Local energies of the quantum Ashkin–Teller chain

Each cell n ∈ ℤ has two spins ½, with Pauli matrices (Xₙ, Yₙ, Zₙ) and (X′ₙ, Y′ₙ, Z′ₙ), and

H = Σₙ [−ZₙZₙ₊₁ − Z′ₙZ′ₙ₊₁ − Xₙ − X′ₙ − 0.5 (ZₙZ′ₙZₙ₊₁Z′ₙ₊₁ + XₙX′ₙ)].

Bound the ground-state energy per cell, e, by Barta's inequality with Jastrow functions.

Bounds are rounded outwards (lower ones down, upper ones and ⟨H⟩ up), but a fraction's decimal after ≈ is rounded to the nearest. Gaps come from the printed bounds.

No off-diagonal element in the z basis is positive. The ground state is then nonnegative, so for any ψ > 0, e is an average of the local energy Hψ/ψ per cell over configurations, and at least its minimum. A pattern lists the sites in the order 1, 1′, 2, … and repeats.

For ψ = 1 the local energy is −5 on ↑↑, −2 on ↑↑↑↓, −1 on ↑↑↓↓, −3 on ↑↑↑↑↑↓ and −7/3 on ↑↑↑↑↓↓, and a search of all patterns finds nothing lower than −5.

For ψ = Πₙ u^((1/2) (ZₙZₙ₊₁ + Z′ₙZ′ₙ₊₁)), lowering Zₙ multiplies ψ by u^(−Zₙ₋₁ − Zₙ₊₁); lowering Z′ₙ, by u^(−Z′ₙ₋₁ − Z′ₙ₊₁); lowering Zₙ and lowering Z′ₙ, by u^(−Zₙ₋₁ − Z′ₙ₋₁ − Zₙ₊₁ − Z′ₙ₊₁); lowering Zₙ and raising Z′ₙ, by u^(−Zₙ₋₁ + Z′ₙ₋₁ − Zₙ₊₁ + Z′ₙ₊₁) (with the values before the move).

pattern | local energy | at u = 4/3
↑↑ | −2.5 − 0.5u⁻⁴ − 2u⁻² | −3.7832
↑↑↑↓ | −u⁻² − u² | −2.3403
↑↑↓↓ | 1.5 − 2u² − 0.5u⁴ | −3.6358
↑↑↑↑↑↓ | −4/3 − (4/3)u⁻² − (1/3)u² | −2.6759
↑↑↑↑↓↓ | −1.5 − (2/3)u² − (1/6)u⁴ | −3.2119

Each piece of the local energy depends on at most six consecutive spins, so a configuration is a path through overlapping words, and the lowest is a cycle. The table shows a few, including the lowest from a search of them all, the pattern ↑↑, so e ≥ −1937/512 ≈ −3.7832.

For ψ = Πₙ u^((1/2) (ZₙZₙ₊₁ + Z′ₙZ′ₙ₊₁)) v^((1/2) (ZₙZₙ₊₂ + Z′ₙZ′ₙ₊₂)), lowering Zₙ multiplies ψ by u^(−Zₙ₋₁ − Zₙ₊₁) v^(−Zₙ₋₂ − Zₙ₊₂); lowering Z′ₙ, by u^(−Z′ₙ₋₁ − Z′ₙ₊₁) v^(−Z′ₙ₋₂ − Z′ₙ₊₂); lowering Zₙ and lowering Z′ₙ, by u^(−Zₙ₋₁ − Z′ₙ₋₁ − Zₙ₊₁ − Z′ₙ₊₁) v^(−Zₙ₋₂ − Z′ₙ₋₂ − Zₙ₊₂ − Z′ₙ₊₂); lowering Zₙ and raising Z′ₙ, by u^(−Zₙ₋₁ + Z′ₙ₋₁ − Zₙ₊₁ + Z′ₙ₊₁) v^(−Zₙ₋₂ + Z′ₙ₋₂ − Zₙ₊₂ + Z′ₙ₊₂).

pattern | local energy | at u = 25/19, v = 12/11
↑↑ | −2.5 − 0.5u⁻⁴v⁻⁴ − 2u⁻²v⁻² | −3.5885
↑↑↑↓ | 0.5 − u⁻²v⁻² − 0.5v⁻⁴ − u²v⁻² | −1.7932
↑↑↓↓ | 1.5 − 2u²v⁻² − 0.5u⁴v⁻⁴ | −2.4677
↑↑↑↑↑↓ | −4/3 − (4/3)u⁻²v⁻² − (1/3)u²v² | −2.6673
↑↑↑↑↓↓ | −1.5 − (2/3)u²v² − (1/6)u⁴v⁴ | −3.5811
↑↑↑↑↓↓↓↓ | −0.5 − 2v² − 0.5v⁴ | −3.5883

With words of ten spins, the search finds no cycle below the pattern ↑↑, so e ≥ −3.5885.

A matrix-product state of bond dimension 32 gives e ≤ −2.999. Each row below optimizes one factor for every product of z components of its type and of even degree. Distances count places in the order above. The factors printed above were simplified, so a row of the same type can do better. A gap is the distance to −2.999 as a fraction of |e| ≈ 2.999.

products | factors | e ≥ | gap | some lowest patterns | ⟨H⟩ in ψ | time
pairs, distance ≤ 1 | 2 | −5 | 67% | ↑↑, ↓↑ | −2.49999 | 0.01 s
pairs, distance ≤ 2 | 4 | −3.758 | 25% | ↑↑, ↓↑, ↑↑↓↓ | −2.872 | 0.01 s
pairs, distance ≤ 3 | 6 | −3.758 | 25% | ↑↑, ↓↑, ↑↑↓↓ | −2.872 | 0.01 s
pairs, distance ≤ 4 | 8 | −3.587 | 20% | ↑↑, ↑↓, ↓↑ | −2.889 | 0.03 s
pairs, distance ≤ 5 | 10 | −3.587 | 20% | ↑↑, ↑↓, ↓↑ | −2.889 | 0.07 s
pairs, distance ≤ 6 | 12 | −3.546 | 18% | ↑↑, ↑↓, ↓↑ | not computed | 0.4 s
degree ≤ 4, distance ≤ 3 | 8 | −3.365 | 12% | ↑↑, ↑↓, ↓↑ | −2.933 | 0.02 s
degree ≤ 4, distance ≤ 4 | 16 | −3.188 | 6.3% | ↑↑, ↑↓, ↓↑ | −2.974 | 0.07 s

So local energies and that state give −3.188 ≤ e ≤ −2.999. The lower bound comes from the optimized factors of the row “degree ≤ 4, distance ≤ 4”, by a separate certificate that is not printed. For comparison, locally translation-invariant density matrices on seven spins give e ≥ −3.109 (0.3 s), a gap of 0.110, which is 1.7 times narrower than the 0.189 of local energies. Altogether, with those density matrices, −3.109 ≤ e ≤ −2.999.